Relaxation rate of a facilitated spin chain with a softened constraint

In equilibrium the sites of an infinite chain independently hold 0 or 1, with probabilities 1/2 and 1/2. Site i is redrawn at rate 1 if at least one of the sets {i − 1, i + 1}, {i − 1, i + 2, i + 3} and {i + 1, i + 2, i + 3} holds only 1's, and at rate 1/20 otherwise. Bound the generator's gap Δ.

All bounds are rounded outwards (lower ones down, upper ones up). The percentage width comes from the printed bounds, as does the percentage after “at least”, which is rounded down.

Minus the generator is H = Σhᵢ, where hᵢ = g(1 − average over site i), and the rate g depends on the context, which is written with a dot for that site. Comparison with independent sites gives Δ ≥ 1/20.

On 2 free sites (in parentheses) between fixed ones, the nonzero blocks of H are
0(00,01,10,11)000 (and 2 more with this spectrum): [[2,−1,−1,0], [−1,2,0,−1], [−1,0,2,−1], [0,−1,−1,2]]/40, eigenvalues 0, 1/20 (×2), 1/10
0(00,01,10,11)011 (and 5 more with this spectrum): [[2,−1,−1,0], [−1,2,0,−1], [−1,0,21,−20], [0,−1,−20,21]]/40, characteristic polynomial x(20x − 1)(800x² − 880x + 61), eigenvalues 0, 1/20, (22 − √362)/40, (22 + √362)/40
0(00,01,10,11)110 (and 3 more with this spectrum): [[2,−1,−1,0], [−1,21,0,−20], [−1,0,21,−20], [0,−20,−20,40]]/40, characteristic polynomial x(40x − 21)(40x² − 63x + 4), eigenvalues 0, (63 − √3329)/80, 21/40, (63 + √3329)/80
0(00,01,10,11)111 (and 1 more with this spectrum): [[21,−20,−1,0], [−20,40,0,−20], [−1,0,21,−20], [0,−20,−20,40]]/40, characteristic polynomial x(x − 1)(40x² − 82x + 23), eigenvalues 0, (41 − √761)/40, 1, (41 + √761)/40
1(00,01,10,11)111: [[2,−1,−1,0], [−1,2,0,−1], [−1,0,2,−1], [0,−1,−1,2]]/2, eigenvalues 0, 1 (×2), 2

On 3 free sites, the slowest blocks of H are
0(000,001,010,011,100,101,110,111)000 (and 2 more with this spectrum): [[3,−1,−1,0,−1,0,0,0], [−1,3,0,−1,0,−1,0,0], [−1,0,3,−1,0,0,−1,0], [0,−1,−1,3,0,0,0,−1], [−1,0,0,0,3,−1,−1,0], [0,−1,0,0,−1,22,0,−20], [0,0,−1,0,−1,0,3,−1], [0,0,0,−1,0,−20,−1,22]]/40, characteristic polynomial x(20x − 1)²(10x − 1)²(3200x³ − 4000x² + 696x − 29), eigenvalues 0, 1/20 (×2), 0.0640, 1/10 (×2), 0.135, …
0(000,001,010,011,100,101,110,111)011 (and 3 more with this spectrum): [[3,−1,−1,0,−1,0,0,0], [−1,3,0,−1,0,−1,0,0], [−1,0,22,−20,0,0,−1,0], [0,−1,−20,22,0,0,0,−1], [−1,0,0,0,3,−1,−1,0], [0,−1,0,0,−1,22,0,−20], [0,0,−1,0,−1,0,22,−20], [0,0,0,−1,0,−20,−20,41]]/40, eigenvalues 0, 1/20, 0.0625, 0.0839, 0.118, …

Upper bounds. A test function Σₓe^(ikx)uₓ gives Δ ≤ f/S, its Dirichlet form over its variance, per site. Below, [w] is 1 where the string w occurs and 0 elsewhere. For u = [000] at k = 0, f sums probability × rate × |change|² over one direction of each move that contributes: 00(1→0)00 1/32 × 1/40 × 9; 00(1→0)01 1/32 × 1/40 × 4; 00(1→0)10 1/32 × 1/40 × 1; 00(1→0)110 1/64 × 1/40 × 1; 00(1→0)111 1/64 × 1/2 × 1; 10(1→0)00 1/32 × 1/40 × 4; 10(1→0)01 1/32 × 1/40 × 1; 1(1→0)00 1/16 × 1/40 × 1. S is the Fourier sum of the covariances at all distances. The best few distinct bounds from each length of string, with k the best multiple of π/2 or π/3 for each u:
u | mean | covariance at distance 0, 1, … | k | S | f | Δ ≤
[0] | 1/2 | 1/4 | 0 | 1/4 | 13/128 | 13/32
[00] | 1/4 | 3/16, 1/16 | 0 | 5/16 | 31/640 | 31/200
[01] | 1/4 | 3/16, −1/16 | π | 5/16 | 11/80 | 11/25
[000] | 1/8 | 7/64, 3/64, 1/64 | 0 | 15/64 | 63/2560 | 21/200
[100] | 1/8 | 7/64, −1/64, −1/64 | π/2 | 9/64 | 17/512 | 17/72
[0000] | 1/16 | 15/256, 7/256, 3/256, 1/256 | 0 | 37/256 | 17/1024 | 17/148
[00000] | 1/32 | 31/1024, 15/1024, 7/1024, 3/1024, … | 0 | 83/1024 | 27/2560 | 54/415
[000000] | 1/64 | 63/4096, 31/4096, 15/4096, 7/4096, … | 0 | 177/4096 | 263/40960 | 0.149
Optimizing u on 2, 3, 7, 9 sites (2, 4, 64, 256 parameters, 0.5 s) gives Δ ≤ 0.155, 0.103, 0.0911, 0.0903 at k = 0.

Lower bounds. Let εₘ be the least nonzero level of m consecutive terms with the worst fixed boundary. Terms more than 3 apart commute, so their products are ≥ 0, and ‖h‖ ≤ 1. Squaring the block and adding its translates, as Knabe did, then gives Δ ≥ (mεₘ − 3²)/(m − 3), which no length below makes positive. More flexibly, a semidefinite program makes Σᵢⱼhᵢhⱼ/(m − |i − j|) − γΣhᵢ/m + Y⊗1 − 1⊗Y ≥ 0 on the block, where Y acts on the excited states of m − 1 terms, within each class of strings that they connect. Over all translates Y cancels and only distant products are missing, so H² ≥ γH and Δ ≥ γ.
m | largest matrix | εₘ ≥ | that boundary | unknowns in Y | γ | seconds
4 | 16 | 1/20 | 0…000 | 448 | fails (≈ −0.030) | 0.1
5 | 32 | 1/20 | 0…000 | 1920 | 0.0705 | 2
6 | 64 | 1/20 | 0…000 | 7936 | 0.0862 | 92
7 | 128 | 0.049999 | 0…000 | – | not run | 0.1
8 | 256 | 0.049999 | 0…000 | – | not run | 0.7

What mattered at m = 5. Each version of that inequality is limited by a worst block state (uncertified), whose products at distance 0, 1, … add up to about the best γ, in units of its energy. With Y = 0 it has 62, 10, 8, 19, 1% of its energy on successive terms, whereas Y forces equal shares.
version | % of its energy in the leading contexts | products by distance | γ
Y = 0 | 0·111: 41, 1·111: 14, 1·011: 10, 0·110: 7, the rest: 28 | 0.717, 0.059, −0.365, −0.829, 0.004 | none
no products beyond distance 3 | 0·111: 16, 1·011: 13, 0·000: 11, 0·010: 8, the rest: 52 | 0.4182, −0.1139, −0.0609, −0.2125 | 0.0308
full | 0·000: 18, 0·111: 15, 0·010: 12, 0·001: 11, the rest: 44 | 0.3057, −0.0716, −0.0537, −0.1262, 0.0164 | 0.0705

So 0.0862 ≤ Δ ≤ 0.0903, a width of 4.5% of the upper bound. The level ε₈ ≤ 0.050001, with ≈0, ≈0, ≈0, ≈0, ≈0, ≈0, ≈0, 100% of its energy on successive terms (averaged over its degenerate states), lies at least 41% below Δ: the ends put it inside the bulk gap.